Ground state of 14 particles with the Yukawa repulsion exp(−2r)/r on a ring torus

14 identical classical particles lie on the torus (ρ − 2)² + z² = 1 (ρ is the distance from the z axis). Each of the 91 pairs adds v = exp(−2r)/r, with r the straight-line distance. Enclose the lowest energy E₀ over all configurations.

Bounds are rounded outwards (lower ones down, upper ones up). Gaps come from the printed bounds.

The tangent in r² at r = 4.4 gives v ≥ 0.00020211 − 8.6706×10⁻⁶r² (rounded outwards). All points lie in a ball of squared radius 9, so Σ_pairs r² ≤ 1764, and E₀ ≥ 0.003. A regular 14-gon at ρ = 3 has the distances 1.335, 2.603, 3.741, 4.691, 5.406, 5.85, 6. Unrounded, they give v = 0.05186, 0.002105, 0.0001506, 1.796×10⁻⁵, 3.730×10⁻⁶, 1.419×10⁻⁶, 1.024×10⁻⁶, so E₀ ≤ 0.758.

The best of 600 numerical descents (point group C2), with its particles grouped by place on the meridian, and with distances and energies from the unrounded positions:
particles | ρ | z | azimuths φ (°) | nearest r | Σv within
14 | 1.68 to 2.99 | −0.99 to 0.99 | 0 29 65 71 108 139 153 184 221 227 263 292 307 345 | 2 to 2.05 | 0.19204
The total, verified and rounded up, gives E₀ ≤ 0.1921.

Let K(x, x′) = Σ_m K_m(s, s′) cos m(φ − φ′), s being the place on the meridian. If each K_m is a positive semidefinite form in a few functions of s, then Σ_ij K, with i = j included, is a sum of squares. Subtracting it and sharing the one-body terms among the pairs gives E₀ ≥ 91 min [v − 2K(x, x′) + W(x) + W(x′)] with W = −K(x, x)/13. With functions adapted to the trial configuration above, a semidefinite program picks K at sampled positions, and the minimum is then bounded rigorously on small cells that cover all positions. Its dual, the relaxed optimum, is a pair distribution that no configuration need have. The table gives its (uncertified) particle count and mean z. Gaps are relative to 14a|v′(a)| = 0.641, with a = 2.00 the median nearest distance.
functions for m = 0, 1, … | relaxed optimum | lower bound | gap | seconds
4 2 1 | 14 at ≈0 | 0.027 | 26% | 4.5
4 3 2 1 1 | 14 at −0.01 | 0.1238 | 11% | 6.3
6 5 3 3 2 1 1 | 14 at ≈0 | 0.1740 | 2.8% | 5.9
8 7 7 5 4 3 2 2 1 | 14 at ≈0 | 0.1854 | 1.0% | 5.8
11 9 9 9 7 6 5 4 3 3 2 1 1 | 14 at ≈0 | 0.1905 | 0.25% | 15

Of the best kernel's gap of 0.0016 (with shares from unrounded values), 25% is the trial's Σ_ij K, led by m = 1 (13%), m = 2 (5%) and m = 8 (3%). Passing from sampled positions to whole cells loses 16%, and the rest is pairs above the minimum.

In all, 0.1905 ≤ E₀ ≤ 0.1921, a gap of 0.25% against the tangent's 30%.